Building a superpotential for a potential that changes its power, one function at a time

In the continuum in three dimensions, H = −∇² + V(r) (ħ = 1, mass ½), with V(r) = 0.5r²/√(1 + r²). Bound the lowest level E with ℓ = 0 and with ℓ = 1 by factorizing H. Errors are relative to the kinetic energy.

Bounds are rounded outwards (lower ones down, upper ones up). Errors come from the printed numbers, unless stated otherwise.

For ℓ = 0 and any φ(r), let A = d/dr − 1/r + φ. On reduced radial functions H = A†A + L, where L = V + φ′ + 2φ/r − φ², so E ≥ inf L (Barta), as A†A ≥ 0. If the solution of Au = 0 has a finite norm and energy, it gives the upper bound ⟨L⟩. Maximizing inf L is a convex problem. Of 32 candidate terms, each step adds the one that does best and can be rounded and proved in interval arithmetic, with near ties going to the shorter formula. A few of the others, picked by rank, are compared with it, using unrounded and uncertified optima. The tables give each step's bounds, L at a few radii, and the time to round and prove the lower bound. Errors are measured from the middle of the node count's interval.

1. Alone, r e^(−0.2r) leaves an error of 9.8%. Using r/(25 + r²) instead would make it 1.4 times as large, and using r e^(−0.04r²) instead would make it 1.5 times as large. With φ = 0.5r e^(−0.2r), L = 1.5e^(−0.2r) − 0.1r e^(−0.2r) + 0.5r²/√(1 + r²) − 0.25r²e^(−0.4r) ≥ 1.313, tightest at r ≈ 1.7.
2. Adding r/√(25 + r²) removes 68% of the error. That gain would be 93% as large with r e^(−0.25r²), under 1% with e^(−r) and under 1% with a constant. With φ = 0.3r e^(−0.2r) + 0.835r/√(25 + r²), L = 0.9e^(−0.2r) − 0.06r e^(−0.2r) + 0.5r²/√(1 + r²) + 2.505/√(25 + r²) − 0.09r²e^(−0.4r) − 0.501r²e^(−0.2r)/√(25 + r²) − 0.697225r²/(25 + r²) − 0.835r²/(25 + r²)^(3/2) ≥ 1.347, tightest at r ≈ 0.52 and 2.5. Here u = r exp(−0.835√(25 + r²) + 7.5e^(−0.2r) + 1.5r e^(−0.2r)).
3. Adding r e^(−0.04r²) removes 91% of the error. That gain would be 88% as large with r e^(−0.5r), 28% with a constant and 6.2% with 1/r. With φ = 0.425r e^(−0.2r) + 1.287r/√(25 + r²) − 0.1932r e^(−0.04r²), φ′ = 0.085(5 − r)e^(−0.2r) + 32.175/(25 + r²)^(3/2) + 0.007728(2r² − 25)e^(−0.04r²) and L ≥ 1.3612, tightest at r ≈ 0.97 and 2.4.
4. Adding r e^(−4r²) removes 55% of the error. That gain would be 31% as large with r/(4 + r²). With φ = 0.417r e^(−0.2r) + 1.296r/√(25 + r²) − 0.1891r e^(−0.04r²) − 0.0179r e^(−4r²), φ′ = 0.0834(5 − r)e^(−0.2r) + 32.4/(25 + r²)^(3/2) + 0.007564(2r² − 25)e^(−0.04r²) + 0.0179(8r² − 1)e^(−4r²) and L ≥ 1.362, tightest at r ≈ 0.34, 1.1 and 2.5.

A validated node count gives 1.362642355 < E < 1.362642356, with a kinetic energy near 0.509.
step | lower | error | upper | error | L(0.3) | L(1) | L(1.8) | L(2.8) | L(5) | time
1 | 1.313 | 9.8% | u ∉ L² | – | 1.408 | 1.332 | 1.313 | 1.376 | 1.973 | 20 ms
2 | 1.347 | 3.1% | 1.3638 | 0.23% | 1.355 | 1.359 | 1.358 | 1.351 | 1.663 | 50 ms
3 | 1.3612 | 0.28% | 1.3626444 | 0.00040% | 1.3942 | 1.3613 | 1.3620 | 1.3619 | 1.3621 | 90 ms
4 | 1.362 | 0.13% | 1.36264278 | 0.000083% | 1.36232 | 1.36231 | 1.36274 | 1.36221 | 1.36305 | 0.1 s

Refitting without one term multiplies the final unrounded error by 78 (r e^(−0.2r)), 54 (r/√(25 + r²)), 23 (r e^(−0.04r²)) and 2.0 (r e^(−4r²)). At step 3 the dual optimum (uncertified), the lowest-energy distribution that these terms can't rule out, puts probabilities 0.38, 0.59 and 0.03 at r ≈ 0.96, 2.4 and 4.8. Its ⟨r⟩ ≈ 1.92 and ⟨V⟩ ≈ 0.850 compare with the true 1.93 and 0.853.

For ℓ = 1, L = V + φ′ + 4φ/r − φ².

1. Alone, r e^(−0.1r) leaves an error of 4.5%. Using r/(25 + r²) instead would make it 2.1 times as large, and using √r instead would make it 2.2 times as large. With φ = 0.409r e^(−0.1r), L = 2.045e^(−0.1r) − 0.0409r e^(−0.1r) − 0.167281r²e^(−0.2r) + 0.5r²/√(1 + r²) ≥ 1.998, tightest at r ≈ 0.42 and 4.0.
2. Adding r e^(−2r) removes 76% of the error. That gain would be 96% as large with r/(0.25 + r²). With φ = 0.397r e^(−0.1r) + 0.2r e^(−2r), L = 1.985e^(−0.1r) − 0.0397r e^(−0.1r) − 0.157609r²e^(−0.2r) + 0.5r²/√(1 + r²) + e^(−2r) − 0.4r e^(−2r) − 0.1588r²e^(−2.1r) − 0.04r²e^(−4r) ≥ 2.0227, tightest at r ≈ 1.5 and 3.3.
3. Adding r e^(−0.04r²) removes 11% of the error. That gain would be 66% as large with r/(25 + r²). With φ = 0.42r e^(−0.1r) + 0.2r e^(−2r) − 0.0215r e^(−0.04r²), φ′ = 0.042(10 − r)e^(−0.1r) + 0.2(1 − 2r)e^(−2r) + 0.00086(2r² − 25)e^(−0.04r²) and L ≥ 2.0236, tightest at r ≈ 1.5 and 3.8.

A validated node count gives 2.03070 < E < 2.03071, with a kinetic energy near 0.727.
step | lower | error | upper | error | L(0.8) | L(1.8) | L(2.7) | L(3.8) | L(6) | time
1 | 1.998 | 4.5% | u ∉ L² | – | 2.016 | 2.055 | 2.032 | 2.000 | 2.133 | 20 ms
2 | 2.0227 | 1.1% | u ∉ L² | – | 2.0843 | 2.0246 | 2.0255 | 2.0263 | 2.2089 | 50 ms
3 | 2.0236 | 0.98% | u ∉ L² | – | 2.0849 | 2.0270 | 2.0310 | 2.0237 | 2.1335 | 70 ms

At step 3 the dual optimum (uncertified), the lowest-energy distribution that these terms can't rule out, puts probabilities 0.428 and 0.572 at r ≈ 1.56 and 3.68. Its ⟨r⟩ ≈ 2.77 and ⟨V⟩ ≈ 1.30 compare with the true 2.78 and 1.30.